The three lowest ¹D levels of Li⁺, with all forces screened at κ = 0.03

Two electrons move in continuous space around a fixed nucleus of charge 3. In atomic units,
H = p₁²/2 + p₂²/2 − 3exp(−0.03r₁)/r₁ − 3exp(−0.03r₂)/r₂ + exp(−0.03r₁₂)/r₁₂.
The ¹D sector has L = 2, even parity and symmetry in the positions of 1 and 2. Its continuum starts at E∞, the screened 1s energy of Li²⁺. Enclose its lowest levels E₁ ≤ E₂ ≤ E₃, relative to the binding energies Bₖ = E∞ − Eₖ, taking the bound on E₄ from a homotopy.

Bounds and the final ranges are rounded outwards (lower ends down, upper ends up), but Ritz values along the path to the nearest. Gaps, shortfalls and margins come from the printed numbers, unless stated otherwise.

The start. Dropping exp(−0.03r₁₂)/r₁₂ leaves H(0), two electrons in −3exp(−0.03r)/r. Counting nodes in interval arithmetic gives −4.410670561 ≤ E∞ ≤ −4.410670560. Every other orbital lies above −1.1, and twice that exceeds E∞, so below E∞ one electron stays in 1s. Screening raises a level by between 0 and 0.09:
orbital | Coulomb | screened ≥ | Coulomb + 0.09
3d | −0.5000000 | −0.4145542 | −0.4100000
4d | −0.2812500 | −0.2000521 | −0.1912500
5d | −0.1800000 | −0.1038945 | −0.0900000
6d | −0.1250000 | −0.0546465 | −0.0350000
7d | −0.0918367 | −0.0277205 | −0.0018367
8d | −0.0703125 | −0.0127587 | 0.0196875
9d | −0.0555556 | −0.0047494 | 0.0344444
Adding E∞, the lowest ¹D levels of H(0) are at least −4.82523 (1s3d), −4.61073 (1s4d), −4.51457 (1s5d), −4.46532 (1s6d), −4.43840 (1s7d), −4.42343 (1s8d) and −4.41542 (1s9d).

The homotopy. H(t) = H(0) + t exp(−0.03r₁₂)/r₁₂ increases with t, so a lower bound on a level holds for all later t. Each step picks a t at which level j is still under the known bound ρ on level j + 1, and bounds level j by Temple's inequality, Eⱼ ≥ ⟨H⟩ − σ²/(ρ − ⟨H⟩), for a function of 147 terms with variance σ². It starts from H(0)'s level 7, and rounds each bound down:
t | known | ⟨H(t)⟩ | σ² | new
0.465 | E₇ ≥ −4.41542 | −4.416148 | 3.90e-7 | E₆ ≥ −4.41669
0.855 | E₆ ≥ −4.41669 | −4.417620 | 7.82e-7 | E₅ ≥ −4.41847
1 | E₅ ≥ −4.41847 | −4.424726 | 1.42e-6 | E₄ ≥ −4.42496
So the index falls from 7 to 4, and that level's Ritz value at t = 1 is −4.42474.

The lowest Ritz values along the path, in the homotopy's space of 147 terms:
t | E₁ | E₂ | E₃ | E₄ | E₅
0 | −4.82522 | −4.61072 | −4.51456 | −4.46532 | −4.43839
0.25 | −4.75282 | −4.57323 | −4.49318 | −4.45262 | −4.43084
0.5 | −4.68745 | −4.53968 | −4.47431 | −4.44164 | −4.42452
0.75 | −4.62903 | −4.51004 | −4.45791 | −4.43235 | −4.41941
1 | −4.57752 | −4.48427 | −4.44398 | −4.42474 | −4.41549

Temple and Lehmann. Take the bound on E₄ as ρ = −4.42496. No level lies between E₃ and ρ, so (H − E₃)(H + 4.42496) ≥ 0. Any ψ with ⟨H⟩ < −4.42496 and variance σ² then gives E₃ ≥ ⟨H⟩ − σ²/(−4.42496 − ⟨H⟩). Temple's bound uses the third Rayleigh–Ritz function, and Lehmann's the function that maximizes the right-hand side, among
ψ = [w₂²P(Ω) + w₁w₂P(Ω − 2) + w₁²P(Ω − 4)] exp(−3r₁ − 0.31r₂) + [w₂²P(Ω − 2) + w₁w₂P(Ω − 3)] exp(−3r₁ − 3r₂) + (1 ↔ 2),
where wⱼ = xⱼ + iyⱼ, and each P(n) is any polynomial of degree n in r₁, r₂, r₁₂ (absent for n < 0). The table gives the Ritz upper bound, that function's variance, the two lower bounds, and the gap from Lehmann to Ritz.
Ω | terms | Ritz | σ² | Temple | Lehmann | gap/B₃ | seconds
1 | 4 | 0.001 | 6.79 | – | – | – | 0.09
2 | 12 | −4.4399 | 2.80e-4 | −4.459 | −4.4484 | 0.26 | 0.3
3 | 29 | −4.4428 | 4.27e-4 | −4.467 | −4.4462 | 0.10 | 0.6
4 | 59 | −4.44379 | 2.19e-4 | −4.456 | −4.44449 | 0.021 | 2
5 | 107 | −4.44396 | 4.93e-5 | −4.4466 | −4.44434 | 0.011 | 4
6 | 177 | −4.443978 | 7.92e-6 | −4.44440 | −4.44410 | 0.0037 | 7
Up to Ω = 1 the Ritz value exceeds −4.42496, so no lower bound is given. Interval arithmetic certifies −4.44410 ≤ E₃ ≤ −4.443978, and the upper bound gives the scale B₃ ≈ 0.03331.

A certificate of 10 terms:
ψ = (1 − 0.79r₂ − 0.006r₁₂ + 0.13r₂² + 0.0012r₁² + 0.0011r₂r₁₂ − 0.0054r₂³ − 0.00011r₁²r₂ − 0.000045r₂²r₁₂) w₂² exp(−3r₁ − 0.31r₂) + (−4.1r₂) w₂² exp(−3r₁ − 3r₂) + (1 ↔ 2)
has ⟨H⟩ ≈ −4.43430 and σ² ≈ 1.13e-4. Subtracting 1.13e-4/0.00934 gives E₃ ≥ −4.4464, which is 0.073 B₃ short of the upper bound. Refitting without each term in turn, with unrounded coefficients, multiplies the shortfall by 1.0, 1.1, 1.0, 1.4, 1.0, 1.0, 2.0, 1.0, 1.0, 1.0.

What mattered for E₃. With the space at Ω = 5 restricted in one way at a time, the unrounded bounds lie this far from the unrounded Ritz value at Ω = 6, in units of B₃:
restriction | terms | Ritz above | Lehmann below
full space | 107 | 5.5e-4 | 0.011
without exp(−3r₁ − 3r₂) | 80 | 0.0017 | 0.016
no r₁₂ in P | 48 | 0.0012 | 0.016
even powers of r₁₂ in P | 68 | 6.9e-4 | 0.015
P linear in r₁₂ | 78 | 5.6e-4 | 0.012
P quadratic in r₁₂ | 95 | 5.5e-4 | 0.011
only the factor w₂² | 76 | 6.3e-4 | 0.013

Level 2. The lower bound on E₃ now serves as ρ = −4.4441, with
ψ = [w₂²P(Ω) + w₁w₂P(Ω − 2) + w₁²P(Ω − 4)] exp(−3r₁ − 0.65r₂) + [w₂²P(Ω − 2) + w₁w₂P(Ω − 3)] exp(−3r₁ − 3r₂) + (1 ↔ 2).
Ω | terms | Ritz | σ² | Temple | Lehmann | gap/B₂ | seconds
1 | 4 | −4.4575 | 0.00867 | −5.11 | −4.59 | 1.8 | 0.09
2 | 12 | −4.4809 | 0.00170 | −4.528 | −4.504 | 0.31 | 0.3
3 | 29 | −4.4838 | 4.49e-4 | −4.496 | −4.4877 | 0.053 | 0.8
4 | 59 | −4.484238 | 5.89e-5 | −4.4858 | −4.48464 | 0.0055 | 2
5 | 107 | −4.484268 | 6.12e-6 | −4.48443 | −4.484302 | 4.6e-4 | 3
6 | 177 | −4.4842701 | 4.34e-7 | −4.484281 | −4.4842724 | 3.1e-5 | 5
So −4.4842724 ≤ E₂ ≤ −4.4842701, and the upper bound gives the scale B₂ ≈ 0.07360.

A certificate of 9 terms:
ψ = (1 + 0.016r₁₂ − 0.032r₁r₂ + 0.032r₁r₁₂ − 0.0012r₁₂² − 0.0048r₂³ + 0.0024r₁r₂² − 0.0024r₁r₁₂²) w₂² exp(−3r₁ − 0.65r₂) + (0.74r₁₂) w₂² exp(−3r₁ − 3r₂) + (1 ↔ 2)
has ⟨H⟩ ≈ −4.48338 and σ² ≈ 3.02e-4. Subtracting 3.02e-4/0.03928 gives E₂ ≥ −4.4911, which is 0.093 B₂ short of the upper bound. Refitted without each term in turn, the shortfall grows by factors of 8.9, 1.2, 1.3, 1.3, 1.1, 14, 1.2, 1.2, 1.4.

Where the slack in E₂ is. By quadrature, each range of the larger distance holds these shares of the Ritz function's probability and variance:
max(r₁, r₂) | probability at Ω = 5 | σ² at Ω = 2 | σ² at Ω = 5
below 0.2 | < 0.1% | 0.2% | 2.4%
0.2 to 1 | < 0.1% | 42.8% | 58.6%
1 to 10 | 36.5% | 49.5% | 32.7%
10 to 30 | 63.5% | 7.5% | 6.2%
above 30 | < 0.1% | < 0.1% | 0.1%

Level 1. The lower bound on E₂, rounded down, now serves as ρ = −4.4843, with
ψ = [w₂²P(Ω) + w₁w₂P(Ω − 2) + w₁²P(Ω − 4)] exp(−3r₁ − 1.1r₂) + [w₂²P(Ω − 2) + w₁w₂P(Ω − 3)] exp(−3r₁ − 3r₂) + (1 ↔ 2).
Ω | terms | Ritz | σ² | Temple | Lehmann | gap/B₁ | seconds
0 | 1 | −4.48 | 0.0581 | – | – | – | 0.04
1 | 4 | −4.559 | 0.0107 | −4.71 | −4.642 | 0.50 | 0.07
2 | 12 | −4.5745 | 0.00378 | −4.617 | −4.5838 | 0.056 | 0.3
3 | 29 | −4.5771 | 7.64e-4 | −4.5854 | −4.5783 | 0.0072 | 0.7
4 | 59 | −4.577489 | 1.07e-4 | −4.5787 | −4.577579 | 5.4e-4 | 2
5 | 107 | −4.5775212 | 1.09e-5 | −4.57764 | −4.5775284 | 4.3e-5 | 3
6 | 177 | −4.57752387 | 9.59e-7 | −4.577535 | −4.57752443 | 3.4e-6 | 7
Up to Ω = 0 the Ritz value exceeds −4.4843, so no lower bound is given. At Ω = 2, by the unrounded values, Lehmann gives up about 0.0022 in ⟨H⟩ to cut σ² from 0.00378 to 9.99e-4. So −4.57752443 ≤ E₁ ≤ −4.57752387, and the upper bound gives the scale B₁ ≈ 0.1669.

A certificate of 8 terms:
ψ = (r₂ − 0.2r₂² − 0.06r₁r₂ + 0.0068r₂r₁₂ + 0.06r₁r₁₂ + 0.048r₂³) w₂² exp(−3r₁ − 1.1r₂) + (0.58 + 0.6r₁₂) w₂² exp(−3r₁ − 3r₂) + (1 ↔ 2)
has ⟨H⟩ ≈ −4.57666 and σ² ≈ 3.93e-4. Subtracting 3.93e-4/0.09236 gives E₁ ≥ −4.5810, which is 0.021 B₁ short of the upper bound. Refitted without each term in turn, the shortfall grows by factors of 17, 3.3, 1.9, 1.3, 1.9, 6.9, 1.8, 1.7.

Uncertified moments of three trial functions for E₁, where a cusp is the mean logarithmic slope of ψ at contact:
function | Ritz, Ω = 2 | Lehmann, Ω = 2 | Ritz, Ω = 6
⟨r₁⟩ = ⟨r₂⟩ | 2.701 | 2.544 | 2.901
⟨r₁₂⟩ | 4.930 | 4.620 | 5.330
⟨1/r₁₂⟩ | 0.2320 | 0.2472 | 0.2200
cusp in r₁ (Kato's value: −3) | −2.998 | −2.999 | −3.000

What the starting level buys:
start at t = 0 | steps in t | E₄ ≥ | margin over E₃'s upper bound, in B₃
E₄ ≥ −4.46532 | none | −4.46532 | too low
E₅ ≥ −4.4384 | 0.55 | −4.44099 | 0.090
E₆ ≥ −4.42343 | 0.505, 0.94 | −4.42771 | 0.49
E₇ ≥ −4.41542 | 0.465, 0.855, 1 | −4.42496 | 0.57

What follows. One unit of energy is about 27.211 eV, and the approximate values come from the lower ends. The last 2 columns show how far each lower bound falls short of the best upper one, divided by that level's scale.
k | Bₖ | ≈ Bₖ in eV | H(0) | Lehmann
1 | 0.16685330 to 0.16685387 | 4.54 | 1.5 | 3.4e-6
2 | 0.0735995 to 0.0736019 | 2.00 | 1.7 | 3.1e-5
3 | 0.033307 to 0.033430 | 0.906 | 2.1 | 0.0037
The fourth ¹D level is bound by at most 0.015.